Hydrogen in a hard sphere with an axial octupole

In atomic units and without spin, H = ½p² − 1/r + 0.03(2z³ − 3x²z − 3y²z) in the continuum ball r < 3, with ψ = 0 at its wall. Enclose E, the lowest level with L_z = 2. Levels are counted within that sector.

Bounds are rounded outwards (lower ones and floors down, upper ones up). Gaps come from the printed numbers.

Split off U = 0.03(2z³ − 3x²z − 3y²z), which is at least −1.62 in the ball. The rest separates, and local energies bound its first levels:
level | orbital | at least | with U = −1.62
1 | 3d | 1.292 | −0.328
2 | 4f | 2.203 | 0.583
3 | 5g | 3.237 | 1.617
4 | 4d | 3.909 | 2.289

Try f = r²(3 − r)Y(2, 2), where Y(ℓ, m) are normalized spherical harmonics with Condon–Shortley signs.
  (2z³ − 3x²z − 3y²z)Y(2, 2) = r³[−(4√7/21)Y(3, 2) + (10√77/231)Y(5, 2)], and ⟨r³⟩ = 567/55.
With ⟨½p²⟩ = 2 and ⟨1/r⟩ = 1/2, E ≤ 2 − 0.5 ≤ 1.500, and the variance is 1.798. Temple's bound E ≥ ⟨H⟩ − variance/(ρ − ⟨H⟩) needs a floor ρ under level 2 but above ⟨H⟩, and 0.583 is too low.

To raise it, replace U by sU − 1.62(1 − s), so that every level rises with s. A floor ρ for one level then stays valid at larger s. There, each negative root of (H − ρ)v = μ(H − ρ)²v in a basis gives a floor ρ + 1/μ for one of the levels below (Lehmann). With 105 polynomials, and each s chosen beforehand from their Ritz values:
s | floor used | new floors, from level 1 | seconds, given the matrices
0.35 | 2.289 for level 4 | 0.237, 1.151, 2.183 | 0.04
0.95 | 2.183 for level 3 | 1.191, 2.128 | 0.005
With ρ = 2.128 as the floor for level 2, the single function f gives about 1.5000 − 1.798/0.628, so E ≥ −1.4. Four orthogonal functions, each normalized, do better:
function | row of H | row of H² | coefficient
r²(3 − r)Y(2, 2) | 1.50000, 0.84437, −0.16803, 0.13221 | 4.04824, 9.93049, −0.87376, 1.04663 | 100
r²(3 − r)(r − 21/10)Y(2, 2) | 0.84437, 4.74339, −0.10424, 0.10764 | 9.93049, 43.93822, −1.26206, 1.63460 | −23
r³(3 − r)Y(3, 2) | −0.16803, −0.10424, 2.59722, 0 | −0.87376, −1.26206, 11.64613, −0.02295 | 2
r⁵(3 − r)Y(5, 2) | 0.13221, 0.10764, 0, 5.41667 | 1.04663, 1.63460, −0.02295, 50.83930 | −1
That mixture has ⟨H⟩ ≈ 13561.84438/10534 ≈ 1.28744, ⟨H²⟩ ≈ 17775.45112/10534 ≈ 1.68744 and variance 0.0299, so 1.251 ≤ E ≤ 1.288.

Lehmann's lower bound is Temple's for the best mixture. Here it and Ritz's upper bound use polynomials in r, x, y and z that vanish at the wall, and Δ ≈ 0.939 is the distance to level 2.
degree | functions | Lehmann from 2.128 | Ritz | gap/Δ | seconds, given the matrices
3 | 1 | −1.4 | 1.6 | 3.2 | 0.003
4 | 3 | 1.248 | 1.279 | 0.033 | 0.002
5 | 6 | 1.254 | 1.275 | 0.022 | 0.003
6 | 10 | 1.2635 | 1.2719 | 0.0089 | 0.003
7 | 15 | 1.27038 | 1.27088 | 5.3e-4 | 0.003
9 | 28 | 1.270797 | 1.270838 | 4.4e-5 | 0.003
11 | 45 | 1.27083514 | 1.27083530 | 1.7e-7 | 0.004
The first floor, 0.583, is below E itself.

The best function has ⟨2z³ − 3x²z − 3y²z⟩ ≈ −1.45 (f has 0), and its largest weights are 0.97980 on Y(2, 2), 0.01909 on Y(3, 2), 0.00108 on Y(5, 2), 2.0e-5 on Y(6, 2) and 8.7e-6 on Y(4, 2) (uncertified).

Scaling the applied field:
factor | steps in s | level 2's floor before | after | lower | upper
0.1 | 1 | 2.041 | 2.203 | 1.29258 | 1.29259
0.3 | 1 | 1.717 | 2.204 | 1.29080 | 1.29081
0.7 | 2 | 1.069 | 2.206 | 1.28198 | 1.28199
1 | 2 | 0.583 | 2.128 | 1.27083 | 1.27084
1.3 | 4 | 0.097 | 2.213 | 1.25593 | 1.25594